SU(4) electrons at fillings 2/5, 9/10 and 4/3 of the n = 2 Landau level, with Yukawa repulsion

Electrons with four degenerate flavours on the infinite plane are confined to the n = 2 Landau level, with ν particles per flux quantum. Lengths are in magnetic lengths ℓ, and energies in e²/ℓ. The pair potential is v(r) = exp(−0.6r)/r, with transform v̂(k) = 2π/√(k² + 0.36). The level's form factor is F = 1 − x + (1/8)x², with x = k². We bound ε, the least interaction energy per particle less the uniform mean field, over all flavour states, in this projected model.

Bounds are rounded outwards: lower ones and their terms down, and upper ones (the trial states' energies) up. Gaps and percentages come from the printed numbers.

The guiding centres Rⱼ have a structure factor s = ⟨|Σⱼ exp(ik·Rⱼ)|²⟩/N ≥ 0, averaged over angles and without the mean density's peak. Write x = k² and [f] = ∫s f exp(−x/2) dx. A particle has on average aₘ = 2ν − 2(−1)ᵐ + [Lₘ] ≥ 0 partners of relative angular momentum m, with Laguerre's Lₘ(x). Swapping a pair's flavours gives −(−1)ᵐ, so the SU(4) generators' structure factor, also nonnegative, has moments [Lₘ]′ = 15/2 − (5/4)aₘ for even m and −15/2 + (3/4)aₘ for odd m. With U = (1 − x + (1/8)x²)² v̂/(4π), ε = ε₀ + [U]/2, where ε₀ = −½∫U exp(−x/2) dx = −0.24547, rounded down. Since s ≥ 0, any W ≤ U has [W] ≤ [U], and any Y ≥ 0 has [Y] ≥ 0. A certificate is a W whose moment the constraints bound from below. Interval arithmetic proves each inequality for all x > 0.

ν = 2/5.
W = 0.06345L₀ + 0.038775L₂ + 0.0066L₃ + 0.0556L₄ + 0.0072L₅ = 0.171625 − 0.35575x + 0.464175x²/2 − 0.301x³/6 + 0.0916x⁴/24 − 0.0072x⁵/120 ≤ U
Y = 0.0002L₀ + 0.0001L₂ = 0.0003 − 0.0002x + 0.0001x²/2 ≥ 0

x | 0.5 | 1.2 | 2.5 | 4 | 7 | 9.6 | 15.4
U | 0.1522 | 0.0002 | 0.1527 | 0.2395 | 0.0029 | 1.351 | 29.27
W | 0.0457 | 8×10⁻⁶ | 0.0922 | 0.1670 | 0.0019 | 1.286 | 29.21
Y | 0.0002 | 0.0001 | 0.0001 | 0.0003 | 0.0014 | 0.0030 | 0.0091

So [W] − [Y]′ = 0.2858 − 0.34325ν + 0.0637a₀ + 0.0389a₂ + 0.0066a₃ + 0.0556a₄ + 0.0072a₅, and ε ≥ −0.24547 + 0.07425 = −0.17122.

ν = 9/10.
W = 0.039545L₀ − 0.0000075L₁ + 0.0263175L₂ − 0.0000075L₃ + 0.0397475L₄ − 0.0000075L₅ − 0.0000125L₆ + 0.0003225L₇ = 0.1058975 − 0.21374x + 0.27129x²/2 − 0.169945x³/6 + 0.05081x⁴/24 − 0.00669x⁵/120 + 0.002245x⁶/720 − 0.0003225x⁷/5040 ≤ U
Y = 0.00002L₀ − 0.00001L₁ + 0.00001L₂ − 0.00001L₃ + 0.00001L₄ − 0.00001L₅ + 0.00001L₆ − 0.00001L₇ = 0.00001 + 0.00004x − 0.00012x²/2 + 0.00022x³/6 − 0.00024x⁴/24 + 0.00016x⁵/120 − 0.00006x⁶/720 + 0.00001x⁷/5040 ≥ 0

x | 0.5 | 1.2 | 1.7 | 4 | 6.2 | 6.8 | 10 | 15
U | 0.1522 | 0.0002 | 0.0400 | 0.2395 | 0.0305 | 0.0001 | 1.903 | 25.45
W | 0.0295 | 0.0001 | 0.0124 | 0.1051 | 0.0166 | −0.00003 | 1.283 | 21.25
Y | 0.00002 | 0.00002 | 0.00002 | 0.0001 | 0.0001 | 0.0001 | 0.0009 | 0.0069

So [W] − [Y]′ = 0.20992 − 0.211795ν + 0.03957a₀ + 0.02633a₂ + 0.03976a₄ + 0.00033a₇, and ε ≥ −0.24547 + 0.00965 = −0.23582.

ν = 4/3. No short certificate was found that gains much.

Upper bounds come from Hartree–Fock states with full flavours and one partly filled. Uniform occupation f of a flavour gives its particles fε₀. Each crystal starts as named and is iterated towards self-consistency, which changes its pattern where marked.

State | ν = 2/5 | ν = 9/10 | ν = 4/3
uniform occupation | −0.0981 | −0.2209 | −0.2045
stripes | −0.1423 (period 6.1) | −0.2251 (period 6.5) | −0.2161 (period 6.1)
triangular Wigner crystal | −0.1217 | −0.2265 (of holes) | −0.2118
triangular crystal of 2-particle bubbles | −0.1399 | −0.2258 (of holes, relaxed to a honeycomb) | −0.2174
triangular crystal of 3-particle bubbles | −0.1437 | – | −0.2162
triangular crystal of 4-particle bubbles | −0.1348 | – | −0.2119

Optimized lower bounds follow, first from the pair constraints up to a given m, and last with one group of them left out.

Constraints | ν = 2/5 | ν = 9/10 | ν = 4/3 | Time
s ≥ 0 alone | −0.2455 | −0.2455 | −0.2455 | –
m ≤ 1 | −0.2455 | −0.2455 | −0.2455 | 0.1 s
m ≤ 3 | −0.2455 | −0.2455 | −0.2455 | 0.1 s
m ≤ 5 | −0.1698 | −0.2380 | −0.2455 | 0.08 s
m ≤ 7 | −0.1695 | −0.2356 | −0.2455 | 0.2 s
m ≤ 11 | −0.1692 | −0.2355 | −0.2455 | 0.2 s
m ≤ 15 | −0.1692 | −0.2355 | −0.2455 | 0.2 s
m ≤ 19 | −0.1692 | −0.2355 | −0.2455 | 0.3 s
m ≤ 18 without aₘ ≥ 0 | −0.2455 | −0.2455 | −0.2455 | –
m ≤ 19 without the flavour channel | −0.1692 | −0.2355 | −0.2455 | –

With gaps relative to the best trial energy:
At ν = 2/5, −0.1692 ≤ ε ≤ −0.1437 (18%); at maximal polarization, the pair constraints of the one partly filled flavour give ε ≥ −0.1691.
At ν = 9/10, −0.2355 ≤ ε ≤ −0.2265 (4.0%); at maximal polarization, the pair constraints of the one partly filled flavour give ε ≥ −0.2268.
At ν = 4/3, −0.2455 ≤ ε ≤ −0.2174 (13%); at maximal polarization, the pair constraints of the one partly filled flavour give ε ≥ −0.2227.

The first amplitudes at the relaxations' optima are uncertified, and 0 means under 0.0005. They're left out for ν = 4/3.

m | 0 | 1 | 2 | 3 | 4 | 5 | 6 | 7
pseudopotential Vₘ | 0.214 | 0.0949 | 0.125 | 0.0831 | 0.119 | 0.0552 | 0.0346 | 0.0237
ν = 2/5: aₘ with pair constraints | 0 | 1.71 | 0 | 0 | 0 | 0 | 0 | 3.73
in the best trial state | 0 | 1.54 | 0 | 0.87 | 0 | 1.00 | 0 | 1.50
ν = 9/10: aₘ with pair constraints | 0 | 3.61 | 0 | 3.48 | 0 | 2.17 | 3.05 | 0
in the best trial state | 0 | 3.56 | 0 | 3.56 | 0 | 3.56 | 0 | 3.56